The 3pσ level of LiHe⁴⁺ at R = 8 bohr

An electron in ℝ³ has H = −½Δ − 3/r_A − 2/r_B in atomic units, with A and B fixed 8 apart. In ξ = (r_A+r_B)/8 and η = (r_B−r_A)/8, 3pσ has axial angular momentum m = 0, one node in ξ and one node in η. We enclose the 3pσ eigenvalue E.

Bounds are rounded outwards (lower ones down, upper ones up). Gaps and percentages come from the printed numbers, unless stated otherwise.

At R = 0 the level is the 3p state of charge 5, at −25/18. 2sσ and 3pσ never cross, so at large R they end at −9/8 (n = 2 on A) and −1/2 (n = 2 on B) (in a tie B's state is lower, as it feels the larger neighbour), 3pσ with parabolic numbers n₁ = 1, n₂ = 0. The multipole series −1/2 − 3/R + 9/(2R²) − 9/(2R³) estimates −0.8135, without proof.

With E = −(1/32)p², 2r_Ar_B(H−E) splits into
X = −∂(ξ²−1)∂ + p²(ξ²−1) − 40ξ on ξ > 1 and Y = −∂(1−η²)∂ + p²(1−η²) − 8η on |η| < 1.
Let α be X's second eigenvalue, and β Y's second. Both grow with p, and they cancel at the p of 3pσ. So any p and λ with α ≥ λ ≥ −β prove E ≥ −(1/32)p², and the reverse inequalities prove the reverse.

For a lower bound take p = 5.14 and λ = −16.1, and put ν = 40/2p = 1000/257 and x = 10.28(ξ−1). Expand in Laguerre functions, f = e^(−x/2) Σ cₖLₖ(x). X is the diagonal 20.56(k+1/2) − ν(ν−1) − 40, plus D†D with D = x d/dx + x/2 − 743/257. D†D is a sum of squares that link neighbouring k. Dropping the squares that reach k ≥ 3 can only lower X + 16.1. It leaves a diagonal tail ≥ 36.8 and this form, exact in the proof and rounded here:
−24.87c₀² − 4.309c₁² + 16.25c₂² + (2.891c₀ + c₁)² + (1.891c₁ + 2c₂)².
Gaussian elimination, here and below on the exact form, gives the pivots −16.5 (c₀), 0.773 (c₁), 1.75 (c₂). Each negative one counts an eigenvalue under λ, and with one negative pivot, α ≥ −16.1.

On series Σ (2l+1)uₗPₗ(η) of Legendre polynomials, Y − 16.1 has the form Σ [(2l+1)(l²+l−24.1)uₗ² + 8(l+1)(uₗ−uₗ₊₁)² + 26.4196(l+1)(l+2)(uₗ−uₗ₊₂)²/(2l+3)]. Dropping the squares that reach l ≥ 7 leaves a tail ≥ 31.9 and this symmetric 7×7 band matrix:
l | diagonal | to l+1 | to l+2 | pivot
0 | 1.513 | −8 | −17.61 | 1.51
1 | −10.60 | −16 | −31.70 | −52.9
2 | 12.40 | −24 | −45.29 | 32.5
3 | 61.71 | −32 | −58.71 | 28.0
4 | 152.4 | −40 | −72.05 | 65.8
5 | 211.6 | −48 | – | 85.5
6 | 352.8 | – | – | 261
With one negative pivot, β ≥ 16.1 and E ≥ −(1/32)(5.14)² ≥ −0.826.

For an upper bound keep every square, but set the coefficients with k ≥ 3 or l ≥ 7 to zero, which can only raise α and β. At p = 5.1, λ = −16.3 and ν = 200/51, X + 16.3 gives
−24.96c₀² − 4.557c₁² + 15.84c₂² + (2.922c₀ + c₁)² + (1.922c₁ + 2c₂)² + (0.9216c₂)²,
with pivots −16.4 (c₀), 0.655 (c₁), −1.85 (c₂), so α < −16.3. Y − 16.3 gives Σ [(2l+1)(l²+l−24.3)uₗ² + 8(l+1)(uₗ−uₗ₊₁)² + 26.01(l+1)(l+2)(uₗ−uₗ₊₂)²/(2l+3)]:
l | diagonal | to l+1 | to l+2 | pivot
0 | 1.04 | −8 | −17.34 | 1.04
1 | −11.69 | −16 | −31.21 | −73.2
2 | 10.43 | −24 | −44.59 | 26.1
3 | 58.91 | −32 | −57.8 | 11.8
4 | 148.8 | −40 | −70.94 | −36.1
5 | 292.5 | −48 | – | 516
6 | 502.1 | – | – | 451
With 2 negative pivots, β < 16.3 and E < −0.812.

Keeping N Laguerre and L Legendre terms, and tuning p, gives these bounds on E. The spreads are the distances between the two bounds on α, and on β, at the true p.
N | L | α spread | β spread | lower | upper | gap/(−E) | time
0 | 0 | – | – | −2.13 | none | – | 7 ms
3 | 3 | 0.03 | 14 | −1.39 | −0.78 | 75% | 30 ms
3 | 5 | 0.03 | 1 | −0.863 | −0.815 | 5.9% | 10 ms
3 | 7 | 0.03 | 0.03 | −0.8198 | −0.8179 | 0.23% | 8 ms
4 | 9 | 1×10⁻⁶ | 0.0003 | −0.8181453 | −0.8181368 | 0.0010% | 10 ms
4 | 11 | 1×10⁻⁶ | 1×10⁻⁶ | −0.818137324 | −0.818137260 | 7.8×10⁻⁶% | 20 ms
The first row, with no squares, solves 6p + 20/p − 400/p² = 46. With long cuts but one whole group of squares omitted, the bound is −1.49 without p²(1−η²) (82% too low), −1.38 without 8(1−η) (69% too low) and −0.932 without D†D (14% too low). The estimate −0.8135 was 0.57% too high.

Uncertified, the eigenfunctions of X and Y for 3pσ have ⟨ξ⟩ = 1.330, ⟨ξ²⟩ = 1.840, ⟨η⟩ = −0.869 and ⟨η²⟩ = 0.776. So ⟨1/r_A⟩ = (1/4)(1.330 − 0.869)/(1.840 − 0.776) = 0.108, ⟨1/r_B⟩ = (1/4)(1.330 + 0.869)/(1.840 − 0.776) = 0.517. Their unrounded values give ⟨−½Δ⟩ = 0.541 and, by the virial theorem, dE/dR = 0.035.

Changing the number of ξ nodes from 1, cuts that reach a gap of 0.01% before rounding give:
level | ξ, η nodes | p | N | L | E
2pσ | 0, 1 | 8.7 | 2 | 11 | [−2.3756, −2.3753]
3pσ | 1, 1 | 5.1 | 4 | 8 | [−0.81820, −0.81813]
4pσ | 2, 1 | 3.9 | 5 | 9 | [−0.48101, −0.48099]
5pσ | 3, 1 | 3.3 | 6 | 8 | [−0.33492, −0.33490]
6pσ | 4, 1 | 2.8 | 7 | 8 | [−0.24747, −0.24745]
Written as −25/(2(n−δ)²), their midpoints have the quantum defects δ ≈ −0.294, −0.909, −1.098, −1.109 and −1.107.